One electron in F₃H₃²⁹⁺, with neighbouring nuclei 0.5 bohr apart

Nuclei of charges 9, 9, 9, 1, 1 and 1 are fixed on one triangle and then the other of a right prism with all edges 0.5 bohr. In atomic units and in the continuum, an electron has h = −∇²/2 − Σ Zₖ/rₖ. Bound its lowest level E.

Final and intermediate bounds are rounded outwards (lower ones down, upper ones up), with their coefficients rounded in the safe direction and distances between nuclei down. Gaps come from the printed bounds.

1. The united atom. With kinetic shares 3/10, 3/10, 3/10, 1/30, 1/30, 1/30, h is an average of atoms of charge 30, so E ≥ −30²/2 = −450.

2. One function on each nucleus. With K = (κ² − ∇²)/2, each 1/rₖ is K/κ on e^(−κrₖ) and at most K/(2κ) on its K-orthogonal complement (Coulomb Sturmians). In K's inner product their normalized overlap is S = (1 + κd)e^(−κd) at distance d. So h's nth level is at least −κ²/2 if Σ Zₖ + λₙ ≤ 2κ, where λₙ is the nth largest eigenvalue of SₖₗZₗ.
At κ = 19.6, S is at most 0.0006 (d = 0.5) and 0.0001 (d = 0.5√2), and λ₁ is at most the largest row sum with the weights 1, 1, 1, 0.01, 0.01, 0.01:
nuclei 1, 2 and 3: 9 + 18.01·0.0006 + 0.02·0.0001 ≤ 9.011
nuclei 4, 5 and 6: 1 + (9.02·0.0006 + 18·0.0001)/0.01 ≤ 1.722
As 30 + 9.011 ≤ 2·19.6, E ≥ −19.6²/2 = −192.08.

3. A ball around each nucleus. For any vector field F, −∇² ≥ div F − F². Take F outward, of size Z(1 − x²) with x = r/a, in disjoint balls of radius a, and zero outside. In a ball that leaves the potential −W, with W ≤ Z²(1 − x²)²/2 + 2Zx/a + Σ Zₖ/(dₖ − ax), summed over the other nuclei at distances dₖ. That sum is convex, so it lies below its chord. The resulting quartic is convex for x ≥ 0.6, and below that x² − x⁴/2 ≥ 0.82x². Outside the balls the attraction is harmonic, so it peaks on a surface, where it's below W. Hence E ≥ −max W.
Nuclei 1, 2 and 3, a = 0.25: the chord runs from 19/0.5 + 2/0.7071 ≤ 40.83 to 19/0.25 + 2/0.4571 ≤ 80.38, so
W ≤ 81.33 + 111.6x − 81x² + 81x⁴/2 ≤ max(81.33 + 0.6·111.6 − 0.36·66.42, 152.43) = 152.43.
Nuclei 4, 5 and 6, a = 0.25: the chord runs from 11/0.5 + 18/0.7071 ≤ 47.46 to 11/0.25 + 18/0.4571 ≤ 83.38, so
W ≤ 47.96 + 43.92x − x² + x⁴/2 ≤ max(47.96 + 0.6·43.92 − 0.36·0.82, 91.38) = 91.38.
So E ≥ −152.43.

4. A trial state. Put e^(−s) at nucleus 1, with s = 9r. Its kinetic energy is (1/2)·9², and its potential is 9·v(s), with v = 1/s − (1/s + 1)e^(−2s).
Charge 9 at the centre: v = 1.
Charge 19 at distance 0.5: s = 4.5 and v ≥ 0.22207.
Charge 2 at distance 0.5√2: s ≤ 6.3640 and v ≥ 0.15713.
So E ≤ (1/2)·9² − 9·(9 + 19·0.22207 + 2·0.15713) ≤ −81.30.

Result: −152.43 ≤ E ≤ −81.30. Relative to the trial state's total binding, 81.30, the gaps are 454% (united atom), 136% (Sturmians) and 87.5% (balls). A Gaussian basis gives −87.43 (uncertified), 65 above the lower bound and 6.13 below the upper. The nuclei repel by 273/0.5 + 54/(0.5√2) ≥ 622.36, so the total is at least 469.93, above the −81/2 of separated nuclei.

Second case. Nuclei of charges 9, 9, 9, 1, 1 and 1 are fixed on one triangle and then the other of a right prism with all edges 1.2 bohr.

1. The united atom. As in the last case.

2. A ball around each nucleus.
Nuclei 1, 2 and 3, a = 0.6: the chord runs from 19/1.2 + 2/1.697 ≤ 17.02 to 19/0.6 + 2/1.097 ≤ 33.49, so
W ≤ 57.52 + 46.47x − 81x² + 81x⁴/2 ≤ max(57.52 + 46.47²/(4·66.42), 63.49) ≤ 65.65.
Nuclei 4, 5 and 6, a = 0.6: the chord runs from 11/1.2 + 18/1.697 ≤ 19.78 to 11/0.6 + 18/1.097 ≤ 34.75, so
W ≤ 20.28 + 18.31x − x² + x⁴/2 ≤ max(20.28 + 0.6·18.31 − 0.36·0.82, 38.09) = 38.09.
So E ≥ −65.65.

3. A trial state. Put e^(−s) at nucleus 1, with s = 9r. Its kinetic energy is (1/2)·9², and its potential is 9·v(s), with v = 1/s − (1/s + 1)e^(−2s).
Charge 9 at the centre: v = 1.
Charge 19 at distance 1.2: s = 10.8 and v ≥ 0.092592.
Charge 2 at distance 1.2√2: s ≤ 15.274 and v ≥ 0.065470.
So E ≤ (1/2)·9² − 9·(9 + 19·0.092592 + 2·0.065470) ≤ −57.51.

Result: −65.65 ≤ E ≤ −57.51. Relative to the trial state's total binding, 57.51, the gaps are 682% (united atom) and 14.2% (balls). The nuclei repel by 273/1.2 + 54/(1.2√2) ≥ 259.31, so the total is at least 193.66, above the −81/2 of separated nuclei.

Third case. Nuclei of charges 9, 9, 9, 1, 1 and 1 are fixed on one triangle and then the other of a right prism with all edges 1.65 bohr.

1. The united atom. As in the last case.

2. A ball around each nucleus.
Nuclei 1, 2 and 3, a = 0.825: the chord runs from 19/1.65 + 2/2.333 ≤ 12.38 to 19/0.825 + 2/1.508 ≤ 24.36, so
W ≤ 52.88 + 33.80x − 81x² + 81x⁴/2 ≤ max(52.88 + 33.80²/(4·66.42), 46.18) ≤ 57.19.
Nuclei 4, 5 and 6, a = 0.825: the chord runs from 11/1.65 + 18/2.333 ≤ 14.39 to 11/0.825 + 18/1.508 ≤ 25.27, so
W ≤ 14.89 + 13.31x − x² + x⁴/2 ≤ max(14.89 + 0.6·13.31 − 0.36·0.82, 27.7) = 27.7.
So E ≥ −57.19.

3. A trial state. Put e^(−s) at nucleus 1, with s = 9r. Its kinetic energy is (1/2)·9², and its potential is 9·v(s), with v = 1/s − (1/s + 1)e^(−2s).
Charge 9 at the centre: v = 1.
Charge 19 at distance 1.65: s = 14.85 and v ≥ 0.067340.
Charge 2 at distance 1.65√2: s ≤ 21.002 and v ≥ 0.047614.
So E ≤ (1/2)·9² − 9·(9 + 19·0.067340 + 2·0.047614) ≤ −52.87.

Result: −57.19 ≤ E ≤ −52.87. Relative to the trial state's total binding, 52.87, the gaps are 751% (united atom) and 8.2% (balls). The nuclei repel by 273/1.65 + 54/(1.65√2) ≥ 188.59, so the total is at least 131.4, above the −81/2 of separated nuclei.